The monomer–dimer gas on the corner-sharing octahedral lattice with two types of bond

The infinite corner-sharing octahedral lattice has sites A, B and C in each cell (r₁,r₂,r₃). With a bare letter meaning cell 0, the bonds of type 1 are the translates of A–B, A–B(−1,0,0), A–B(0,0,−1), A–B(−1,0,−1), A–C, A–C(0,−1,0), A–C(0,0,−1) and A–C(0,−1,−1); those of type 2 are the translates of B–C, B–C(1,0,0), B–C(0,−1,0) and B–C(1,−1,0). Dimers cover bonds, no two sharing a site, with activity 2z on type 1 and z on type 2, where z = 1/2. Bound the pressure p = lim (ln Z)/N per site.

Bounds are rounded outwards (lower ones down, upper ones up), and the gaps between them come from the printed numbers.

By Heilmann–Lieb the matching polynomial's roots are real, with squares x ≤ 4×14 = 56, as a path continues along bonds of total weight at most 14. So p is the mean of g(x) = ½ ln(1 + (1/2)x), whose derivatives alternate in sign. By Godsil, ⟨xᵏ⟩ counts closed walks of length 2k on the tree of self-avoiding paths, each outward step weighted by its activity over z.

From A, the paths of 1, 2, … steps weigh 16, 160, 1984, 20480, 233536, and the closed walks of 2, 4, … steps 16, 16² + 8×2×10 = 416, 16³ + 2×16×160 + 8×2×10² + 1984 = 12800, then 430144 and 15253376.
From B or C, the paths of 1, 2, … steps weigh 12, 156, 1636, 18948, 201788, and the closed walks of 2, 4, … steps 12, 12² + 4×2×14 + 4×11 = 300, 12³ + 2×12×156 + 4×2×14² + 4×11² + 1636 = 9160, then 307204 and 10887752.
With eight rings of 3 bonds per cell, of total weight 32, the mean first departs from that on the tree of all non-reversing paths at k = 3: 31312/3 − 6×32/3 = 31120/3.

For k = 0, 1, …, the moments mₖ = ⟨xᵏ⟩ begin 1, 40/3, 1016/3, 31120/3, 348184, 12342960, 1361255648/3, 17119658784. The means of (56 − x)xᵏ begin 128/3, 408, 8592, 698168/3, 7155344, 712361632/3.

A Gauss, Radau or Lobatto rule replaces the spectrum by a few weighted nodes with the same moments up to order K, fixing none, one or both ends of x's range as nodes. The others are the roots of a polynomial that is orthogonal under the weight which vanishes at those ends. The rule integrates a Hermite interpolant of g, whose remainder has one sign, so rules with a node at 0 give lower bounds and the others upper bounds.
K = 1: Lobatto gives (16/21) g(0) + (5/21) g(56), so p ≥ 0.400.
   Gauss gives g(40/3), so p ≤ 1.019.
K = 2: Radau gives (181/381) g(0) + (200/381) g(127/5), so p ≥ 0.686.
   Radau gives 0.9188 g(153/16) + (181/2229) g(56) ≈ 0.806 + 0.137, so p ≤ 0.943.
K = 3: Lobatto gives 0.4159 g(0) + 0.5545 g(358/17) + (41/1386) g(56) ≈ 0 + 0.6778 + 0.0498, so p ≥ 0.727.
   Gauss, from the roots of 181x² − 6590x + 26568, gives 0.67925 g(4.617) + 0.32075 g(31.79) ≈ 0.4064 + 0.4534, so p ≤ 0.860.
K = 4: Radau, from the roots of 3321x² − 158815x + 1450163, gives 0.31537 g(0) + 0.47296 g(12.29) + 0.21167 g(35.53) ≈ 0 + 0.465 + 0.310, so p ≥ 0.775.
   Radau, from the roots of 28143x² − 903370x + 2971179, gives 0.62276 g(3.7201) + 0.365986 g(28.3791) + 0.011254 g(56) ≈ 0.32721 + 0.49785 + 0.01895, so p ≤ 0.845.
K = 5: Lobatto, from the roots of x² − 43.54x + 346.4, gives 0.2892 g(0) + 0.4545 g(10.48) + 0.2521 g(33.06) + 0.004242 g(56) ≈ 0 + 0.416 + 0.361 + 0.007, so p ≥ 0.784.
   Gauss, from the roots of 274405x³ − 16135644x² + 229530125x − 442291432, gives 0.50110 g(2.2774) + 0.34944 g(18.721) + 0.14946 g(37.803) ≈ 0.1905 + 0.4085 + 0.2235, so p ≤ 0.823.

Gaps are relative to the last row's midpoint, p ≈ 0.806.
K | p ≥ | p ≤ | gap/p
6 | 0.796 | 0.819 | 2.9%
7 | 0.799 | 0.812 | 1.6%
8 | 0.8029 | 0.8103 | 0.92%
9 | 0.8037 | 0.8081 | 0.55%
These rules and 9 exact moments took 3 s. The Mayer series begins 10/3 − 127/6 + 1945/9 − 43523/16 ≈ −2522, with growing terms. At K = 8, knowing only x ≤ 112 gives p ≤ 0.8110, and having no ceiling p ≤ 0.8116, which multiply the gap by 1.1 and 1.2.

The covered share of the sites is ρ = ⟨zx/(1 + zx)⟩. Its derivatives in x alternate too, and the rules without the top node are Padé approximants. These are the first few.
ρ ≤ 40z/(3 + 40z) ≤ 0.8696
ρ ≥ 200z/(15 + 381z) ≥ 0.4866
ρ ≤ (7240z + 79704z²)/(543 + 19770z + 79704z²) ≤ 0.7758
ρ ≥ (132840z + 2978464z²)/(9963 + 476445z + 4350489z²) ≥ 0.6071
K = 9 gives 0.671 ≤ ρ ≤ 0.690. The Bethe approximation, which ignores rings, gives p ≈ 0.8079, and that is not excluded by the bounds.